CH⁶⁺ at a bond length of 0.3: from a local energy fitted at a few configurations to a proof

An electron moves around two fixed nuclei on the z axis: A, of charge 6, at z = −0.15, and B, of charge 1, at z = 0.15. Its distances are a from A and b from B. E is the ground-state energy. In atomic units, without the constant Coulomb energy between A and B,
  H = −∇²/2 + V, with V = −6/a − 1/b.
A large variational calculation gives E ≈ −21.1690 (computed), and the continuum starts at 0. The task is to prove a lower bound without a basis set.

The configurations are |a − b| ≤ 0.3 ≤ a + b. Let c = (a² + b² − 0.09)/(2ab), the cosine of the angle between the directions to A and B. The lowest state is unique and has no nodes, so it is a function of a and b. With Δ = ∇²,
  |∇a|² = 1, |∇b|² = 1, ∇a·∇b = c, Δa = 2/a, Δb = 2/b.

The local energy of φ = exp(−S) is
  W = Hφ/φ = V + ΔS/2 − |∇S|²/2.
For any state ψ of this form, integration by parts gives ⟨ψ|H − W|ψ⟩ = ∫|∇ψ − ψ∇φ/φ|²/2 ≥ 0, so E ≥ inf W (Barta's inequality). Here S must be finite inside the region. It may have cusps, but no kink across a surface, which would add a delta function to W. It is easy to choose the coefficients that maximize the lowest W on a sample of configurations, but that proves nothing, since the optimum tends to push W down wherever it is not sampled. So minimize W numerically to find a counterexample, a simple configuration where W is lower, add it to the sample, and optimize again. The coefficients are rounded one at a time, optimizing the rest again. Rounding can lower W a little. The final bound is a round number just below inf W, and its gap to E comes from the printed numbers. Where W can diverge, the constraint is that its leading coefficient is not negative. Limits are for ε → 0⁺.

Take S = αa + βb + γ(a − b)⁶ + δ ln(a² + b²), for which
  W = (α − 6)/a + 6γ(a − b)⁵/a + (β − 1)/b − 6γ(a − b)⁵/b + 30γ(a − b)⁴ − 30γc(a − b)⁴ + 6δ/(a² + b²) − 2δa²/(a² + b²)² − 2δb²/(a² + b²)² − 4δabc/(a² + b²)² − (α + 6γ(a − b)⁵ + 2δa/(a² + b²))²/2 − (β − 6γ(a − b)⁵ + 2δb/(a² + b²))²/2 − c(α + 6γ(a − b)⁵ + 2δa/(a² + b²))(β − 6γ(a − b)⁵ + 2δb/(a² + b²)).
The last two terms of S were picked by scanning about 30 simple ones, with constants sized from the variational wave function. That scan already optimized S over all configurations, and proved E ≥ −22.45 with
  S = 5.89a + 0.81b − 20(a − b)⁶ − 0.025 ln(a² + b²).
Here the coefficients are found again from a sample, and the known optimum's gap to E sets how finely to round, and when to stop.

Begin with a sample of typical configurations, drawn at random from the variational wave function and moved to the nearest points of a coarse grid:
  a = 0.15, b = 0.35 (on the side of A): W ≈ −42.86 + 6.667α + 2.857β + 0.01554γ + 22.35δ − (0.7071α + 0.3704β − 0.0006465γ + 3.251δ)² − (0.6023β + 0.001156γ + 2.908δ)²
  a = 0.1, b = 0.4 (on the axis, on the side of A): W ≈ −62.5 + 10α + 2.5β − 0.1094γ + 17.99δ − (0.7071α + 0.7071β + 4.159δ)²
  a = 0.25, b = 0.45 (on the side of A): W ≈ −26.22 + 4α + 2.222β + 0.007253γ + 10.11δ − (0.7071α + 0.55β − 0.0003017γ + 3.202δ)² − (0.4444β + 0.0008533γ + 1.509δ)²
  a = 0.06, b = 0.32 (on the side of A): W ≈ −103.13 + 16.667α + 3.125β − 0.016565γ + 34.888δ − (0.70711α + 0.29463β − 0.0029405γ + 2.5794δ)² − (0.6428β + 0.0045824γ + 3.8811δ)²
  a = 0.32, b = 0.06 (on the side of B): W ≈ −35.42 + 3.125α + 16.67β − 0.01657γ + 34.89δ − (0.7071α + 0.2946β + 0.00294γ + 4.603δ)² − (0.6428β − 0.004582γ + 0.7277δ)²
  a = 0.42, b = 0.68 (on the side of A): W ≈ −15.76 + 2.381α + 1.471β − 0.001114γ + 3.572δ − (0.7071α + 0.6794β − 0.0001977γ + 2.376δ)² − (0.1961β + 0.001398γ + 0.4174δ)²
The last was added because the fit to the others overshot the computed E by too much.

Round 1. The best coefficients for the sample are about δ = −1.5, γ = 189, β = 2.76 and α = 9.02, and the lowest W in it is then −17.46. That is above the computed E, so W must be lower somewhere else.
A counterexample is a = 0.3 + ε, b = ε (at B), where
  εW → β − 0.01458γ − 1.
With these coefficients that is −1.0, so W → −∞. Add it to the sample.

Round 2. The best coefficients for the sample are about δ = −1.1, γ = 72, β = 2.05 and α = 8.19, and the lowest W in it is then −18.01. That is above the computed E, so W must be lower somewhere else.
A counterexample is a = 0.1, b = 0.2 (between A and B, on the side of A), where
  W ≈ −65 + 10α + 5β + 0.0057γ + 112δ − (0.707α − 0.707β − 0.0000849γ − 2.83δ)².
With these coefficients that is −151. Add it to the sample.

Round 3. The best coefficients for the sample are about δ = −0.05, γ = −51, β = 0.76 and α = 5.98, and the lowest W in it is then −22.02.
A counterexample is a = 0.035, b = 0.265 (between A and B, on the side of A), where
  W ≈ −175.2 + 28.571α + 3.7736β + 0.07214γ + 63.25δ − (0.70711α − 0.70711β − 0.0054614γ − 4.5524δ)².
With these coefficients that is −25.94. Add it to the sample.

Round 4. The best coefficients for the sample are about δ = −0.058, γ = −11, β = 0.85 and α = 5.943, and the lowest W in it is then −22.14.
A counterexample is a = 1/ε + 0.3, b = 1/ε (far away, on the axis, on the side of B), where
  W → −α²/2 − αβ − β²/2.
With these coefficients that is −23.07. Add it to the sample.

Round 5. The best coefficients for the sample are about δ = −0.021, γ = −31, β = 0.78 and α = 5.9, and the lowest W in it is then −22.35.
A counterexample is a = 0.05, b = 0.3 (on the side of A), where
  W ≈ −123.33 + 20α + 3.3333β + 0.0097656γ + 42.659δ − (0.70711α + 0.058926β − 0.0037979γ + 1.1467δ)² − (0.70465β + 0.0041288γ + 4.5707δ)².
With these coefficients that is −22.63. Add it to the sample.

Round 6. The best coefficients for the sample are about δ = −0.02, γ = −24, β = 0.8 and α = 5.892, and the lowest W in it is then −22.39.
No configuration is much lower now. With S = 5.892a + 0.8b − 24(a − b)⁶ − 0.02 ln(a² + b²), the inequality W ≥ −22.5, with its denominators cleared, was verified rigorously for all configurations by Bernstein subdivision. That proves E ≥ −22.5, which leaves a gap of 1.3 to the computed E. This bound is worse than the −22.45 that the scan had already proved. Without rounding, the lowest W in the sample could reach −22.37 (computed). So no coefficients can give more than about that, and the rest of the gap needs more terms.